A copper complex with 11 nuclei, in a field

An electron spin 1/2 has H = 600 Sᶻ + Σ A S·I (model values, MHz) with 2 × ¹H (I = 1/2, A = 20), 4 × ³⁵Cl (I = 3/2, A = 12), 4 × ¹⁴N (I = 1, A = −5) and 1 × ⁶³Cu (I = 3/2, A = −24). Bound the lowest energy E at M = Sᶻ + Σ Iᶻ = −8, 0 and 9.

Bounds are rounded outwards (lower ones down, upper ones up), and the pieces' minima and the coefficients in Hψ/ψ are rounded down. Gains and percentages come from the printed bounds.

A star of bonds has no sign problem, so by Perron–Frobenius each group's total spin K is maximal in the lowest state, K = (1, 6, 4, 3/2). Give each a piece A S·K + βSᶻ − μm, with m = Sᶻ + Kᶻ. These sum to H − μM if Σβ = 600 + 3μ, and then E ≥ μM + the sum of their minima. Their lower Breit–Rabi levels are −A/4 − μm − ½√(A²(K+½)² + 2Aβm + β²), or AK/2 ± β/2 − μm in the stretched states m = ±(K+½). With μ = 0, β = (263, 337, 0, 0) gives E ≥ −142.231 − 205.570 − 10.000 − 18.000 = −375.801 at every M.

Barta's bound is E ≥ min Hψ/ψ for any ψ > 0, with the off-diagonal elements made negative. View a group as 2K qubits with n up, and take ψ = Π zⁿ. To the diagonal energy, flip-flops add −Σ|A|z(2K − n)/2 with the electron up, and −Σ|A|n/(2z) with it down.

M = −8. The basis state Sᶻ = −1/2, Kᶻ = (1, −3, −4, −3/2) gives E ≤ −(600 + 20×1 − 12×3 + 5×4 + 24×3/2)/2 = −320. With μ = −6.6 the minima are:
  A = 20, β = 167, at m = 1/2: −5 + 3.3 − ½√(30² + 3340 + 167²) ≥ −91.323
  A = 12, β = 453.2, at m = −7/2: −3 − 23.1 − ½√(78² − 38068.8 + 453.2²) ≥ −234.310
  A = −5, β = −21, at m = −9/2 (stretched): −10 + 10.5 − 29.7 ≥ −29.200
  A = −24, β = −19, at m = −2 (stretched): −18 + 9.5 − 13.2 ≥ −21.700
So E ≥ −91.323 − 234.310 − 29.200 − 21.700 + 52.8 = −323.733. With z = (10, 5, 0.26, 0.85), Hψ/ψ is at least:
  electron up, Σn = 4: −313.8 + 110n₁ + 36n₂ − 1.85n₃ − 1.8n₄, least at (0, 0, 4, 0): −321.2
  electron down, Σn = 5: −282 − 11n₁ − 7.2n₂ − 7.116n₃ − 2.118n₄, least at (2, 3, 0, 0): −325.6
So E ≥ −325.6 by Barta. Diagonalizing 72 states certifies [−322.2981, −322.2980], with ⟨Kᶻ⟩ ≈ (0.95, −2.96, −4.00, −1.50).

M = 0. The basis state Sᶻ = −1/2, Kᶻ = (1, 5, −4, −3/2) gives E ≤ −(600 + 20×1 + 12×5 + 5×4 + 24×3/2)/2 = −368. With μ = −5.3 the minima are:
  A = 20, β = 216.5, at m = 1/2: −5 + 2.65 − ½√(30² + 4330 + 216.5²) ≥ −116.480
  A = 12, β = 402.8, at m = 9/2: −3 + 23.85 − ½√(78² + 43502.4 + 402.8²) ≥ −209.278
  A = −5, β = −18.9, at m = −7/2: 1.25 − 18.55 − ½√(22.5² − 661.5 + 18.9²) ≥ −24.406
  A = −24, β = −16.3, at m = −2 (stretched): −18 + 8.15 − 10.6 ≥ −20.450
So E ≥ −116.480 − 209.278 − 24.406 − 20.450 = −370.614. With z = (7.1, 7.1, 1, 1), Hψ/ψ is at least:
  electron up, Σn = 12: −427.2 + 81n₁ + 48.6n₂, least at (0, 1, 8, 3): −378.6
  electron down, Σn = 13: −282 − 11.409n₁ − 6.846n₂, least at (2, 11, 0, 0): −380.124
So E ≥ −380.124 by Barta. Diagonalizing 214 states certifies [−369.4545, −369.4544], with ⟨Kᶻ⟩ ≈ (0.99, 5.00, −4.00, −1.50).

M = 9. The basis state Sᶻ = −1/2, Kᶻ = (1, 6, 4, −3/2) gives E ≤ −(600 + 20×1 + 12×6 − 5×4 + 24×3/2)/2 = −354. With μ = 3 the minima are:
  A = 20, β = 210, at m = 1/2: −5 − 1.5 − ½√(30² + 4200 + 210²) ≥ −117.406
  A = 12, β = 257, at m = 11/2: −3 − 16.5 − ½√(78² + 33924 + 257²) ≥ −182.332
  A = −5, β = 127, at m = 7/2: 1.25 − 10.5 − ½√(22.5² − 4445 + 127²) ≥ −64.455
  A = −24, β = 15, at m = −2 (stretched): −18 − 7.5 + 6 ≥ −19.500
So E ≥ −117.406 − 182.332 − 64.455 − 19.500 + 27 = −356.693. With z = (15.9, 27.18, 68.62, 1.258), Hψ/ψ is at least:
  electron up, Σn = 21: −3410.648 + 169n₁ + 169.08n₂ + 169.05n₃ + 3.096n₄, least at (2, 8, 8, 3): −358.32
  electron down, Σn = 22: −282 − 10.629n₁ − 6.221n₂ + 2.463n₃ + 2.461n₄, least at (2, 12, 5, 3): −358.212
So E ≥ −358.32 by Barta. Diagonalizing 49 states certifies [−355.00763, −355.00762], with ⟨Kᶻ⟩ ≈ (1.00, 6.00, 4.00, −1.50).

Each bound's distance from the upper end of E's enclosure, relative to that end's gain below the basis state. The last two bounds optimize a log ψ that is quadratic in the n's:
M | gain | pieces | Barta | quadratic, lower | quadratic, upper
−8 | 2.298 | 62% | 144% | −322.43 (5.7%) | −322.2960 (0.087%)
0 | 1.4544 | 80% | 734% | −369.543 (6.1%) | −369.4523 (0.14%)
9 | 1.00762 | 167% | 329% | −355.00770 (<0.01%) | −355.00762 (<0.01%)